The saturation field of the Hubbard model on a two-dimensional net with triangles, hexagons and four sites per cell

Spin-½ electrons move on an infinite two-dimensional lattice with sites A, B, C and D in each cell. Each cell's bonds, with the far end's cell offset in brackets, are of five types:
  α: A–D, A–B(1,1)
  β: B–C, C–D
  γ: B–D
  δ: B–B(0,1), D–D(0,1)
  ζ: D–B(0,1)
Coordination numbers are 2 for A and C, and 6 for B and D.

  H = −Σ_bonds t T_ij + Σ_sites U d_i,

with T_ij = Σ_σ (c†_iσ c_jσ + h.c.), n_i = n_i↑ + n_i↓ and d_i = n_i↑ n_i↓. Here t = 1 and U = 4. There is n = 1 electron per site. A field adds −ω times the total Sᶻ. What is the least ω = ω_c at which the state with all spins up is a ground state?

Bounds are rounded outwards (lower ones down, upper ones up), and Lanczos's values of Δ up. Percentages come from the printed bounds.

A lower bound on ω_c. The polarized state cannot hop, and is an eigenstate of H with energy 0 per site. If one flipped spin changes H by Δ, a dilute gas of them wins for ω < −Δ. Apply −S⁻_A + 3 S⁻_B − S⁻_C + 3 S⁻_D, summed over the cells R with phase exp(ik·R) at k = (π, π). Lanczos's recursion from this state has the diagonal elements 0, 4, 4770/1193, ≈3.9900, ≈3.9474 and squared couplings 17.2, 4772/215, ≈16.696, ≈12.943. Numbers marked ≈ are rounded from exact fractions, which the later steps use. Two vectors give Δ = 2 − √(4 + 17.2) ≤ −2.6043, and further ones −3.6366, −4.0196 and −4.1371.
A larger basis has every configuration, up to translation, that H reaches in a few steps from a flip within one site. With 122 of them, the lowest Δ is about −2.547 at k = (0, 0), −3.525 at (0, π/2), −4.026 at (0, π), −3.869 at (2π/3, −2π/3), −2.709 at (π, 0), −3.599 at (π, π/2) and −4.088 at (π, π). At k = (π, π) the proved bounds are:
steps | configurations | ω_c is at least
1 | 20 | 2.9170
2 | 58 | 3.8035
3 | 122 | 4.0880
4 | 214 | 4.1897
6 | 468 | 4.2564
8 | 826 | 4.2727
The flip can also fall apart. A hole at k = (π, π) changes H by at most −3.2360, and a distant down electron at k = (0, 0) by at most −0.8284, so ω_c ≥ 4.0644, which is no better.

An upper bound. Spread the terms of one cell of H − ωSᶻ − μ Σ n_i over equivalent places in a cluster operator h, or in several (I, II, …). The whole is then a positive sum of symmetric copies of these, so if all spins up is lowest in each, it is an exact ground state. The table has the least ω for which this was proved, with each type of term's total shared equally and with the shares optimized. In equal sharing, each of several clusters counts once for every symmetric copy that it has per cell. The equivalent sites are B ~ D. Sites are named by position, so B10 is site B of cell (1,0).
row | sites | bonds | equal weights | optimized | excess over 4.2727 | seconds
(a) | B00 D00 B01; A00 C00 D00 | 1γ 1δ 1ζ; 1α 1β | 7.330 | 5.791 | 36% | 0.1
(b) | B00 C00 D00 B01; A00 B00 C00 D00 | 2β 1γ 1δ 1ζ; 1α 2β 1γ | 9.490 | 5.504 | 29% | 0.2
(c) | A00 B11 C11 D11 B12 | 1α 2β 1γ 1δ 1ζ | 6.651 | 5.398 | 26% | 0.2
(d) | A00 B00 C00 D00 B01 D01 | 1α 2β 2γ 2δ 1ζ | 6.696 | 5.187 | 21% | 0.6
(e) | A00 D00 B11 C11 D11 B12 | 2α 2β 1γ 1δ 1ζ | 8.142 | 5.253 | 23% | 0.5
(f) | A00 B00 C00 D00 B01 C01 D01 | 1α 4β 2γ 2δ 1ζ | 6.534 | 5.160 | 21% | 3
(g) | A00 B10 D10 B11 C11 D11 B12 | 1α 2β 2γ 3δ 2ζ | 7.195 | 5.008 | 17% | 3

Row (a), with sites numbered from 1 as listed, has bonds γ 12, δ 13, ζ 23 in I and α 13, β 23 in II. At ω = 5.8 and μ = 1.854, take
  h on I = −T_12 − 2 T_13 − T_23 + 4.088 d_1 + 0.251 d_2 + 4.088 d_3 − 2.02 n_1 + 0.168 n_2 − 2.02 n_3 − 3.144 Sᶻ_1 − 1.609 Sᶻ_2 − 3.144 Sᶻ_3.
  h on II = −2 T_13 − 2 T_23 + 4 d_1 − 0.427 d_3 + 4 d_2 − 1.854 n_1 + 0.164 n_3 − 1.854 n_2 − 5.8 Sᶻ_1 − 3.703 Sᶻ_3 − 5.8 Sᶻ_2.
All spins up has −7.8205 and −11.1955. With Sᶻ lower by ½, 1, 3/2, … the lowest levels exceed that by about 0.002, 0.005, 0.14, 1.83, 5.43, 7.90 on I; 0.002, 0.006, 3.85, 6.05, 10.90, 15.30 on II. So ω_c ≤ 5.8. The table's 5.791 has a separate certificate, not shown, with less rounded coefficients.

Row (c) has bonds α 12, β 23 34, γ 24, δ 25, ζ 45. At ω = 5.4 and μ = 1.759, take
  h = −2 T_12 − 1.097 T_23 − 0.903 T_34 − T_24 − 2 T_25 − T_45 + 4 d_1 + 3.979 d_2 + 0.427 d_4 + 3.594 d_5 + 4 d_3 − 1.759 n_1 − 1.731 n_2 + 0.26 n_4 − 2.047 n_5 − 1.759 n_3 − 5.4 Sᶻ_1 − 4.961 Sᶻ_2 − 2.08 Sᶻ_4 − 3.759 Sᶻ_5 − 5.4 Sᶻ_3.
All spins up has −17.836. The levels exceed that by about 0.0004, 0.001, 0.13, 2.01, 4.90, 6.74, 9.90, 12.36, 17.66, 21.60. So ω_c ≤ 5.4. The table's 5.398 has a separate certificate.

Row (d) has bonds α 14, β 23 34, γ 24 56, δ 25 46, ζ 45. At ω = 5.19 and μ = 1.659, take
  h = −2 T_14 − 0.898 T_23 − 1.102 T_34 − 0.465 T_24 − 0.535 T_56 − 0.527 T_25 − 1.473 T_46 − T_45 + 4 d_1 + 0.338 d_2 + 4.652 d_4 + 1.756 d_5 + 1.254 d_6 + 4 d_3 − 1.659 n_1 − 0.047 n_2 − 2.205 n_4 − 0.609 n_5 − 0.457 n_6 − 1.659 n_3 − 5.19 Sᶻ_1 − 1.371 Sᶻ_2 − 5.062 Sᶻ_4 − 1.853 Sᶻ_5 − 2.094 Sᶻ_6 − 5.19 Sᶻ_3.
All spins up has −17.016. The levels exceed that by about 0.001, 0.002, 0.12, 0.78, 1.66, 2.95, 5.21, 6.68, 10.12, 12.13, 17.36, 20.76. So ω_c ≤ 5.19. The table's 5.187 has a separate certificate.

Row (g) is best, and equal weights reach only 6.534. Result: 4.2727 ≤ ω_c ≤ 5.008. So no larger complex can lie more than 0.7353 per flip below the best of the trial states. The upper bound comes from row (g), by a separate certificate that is not shown.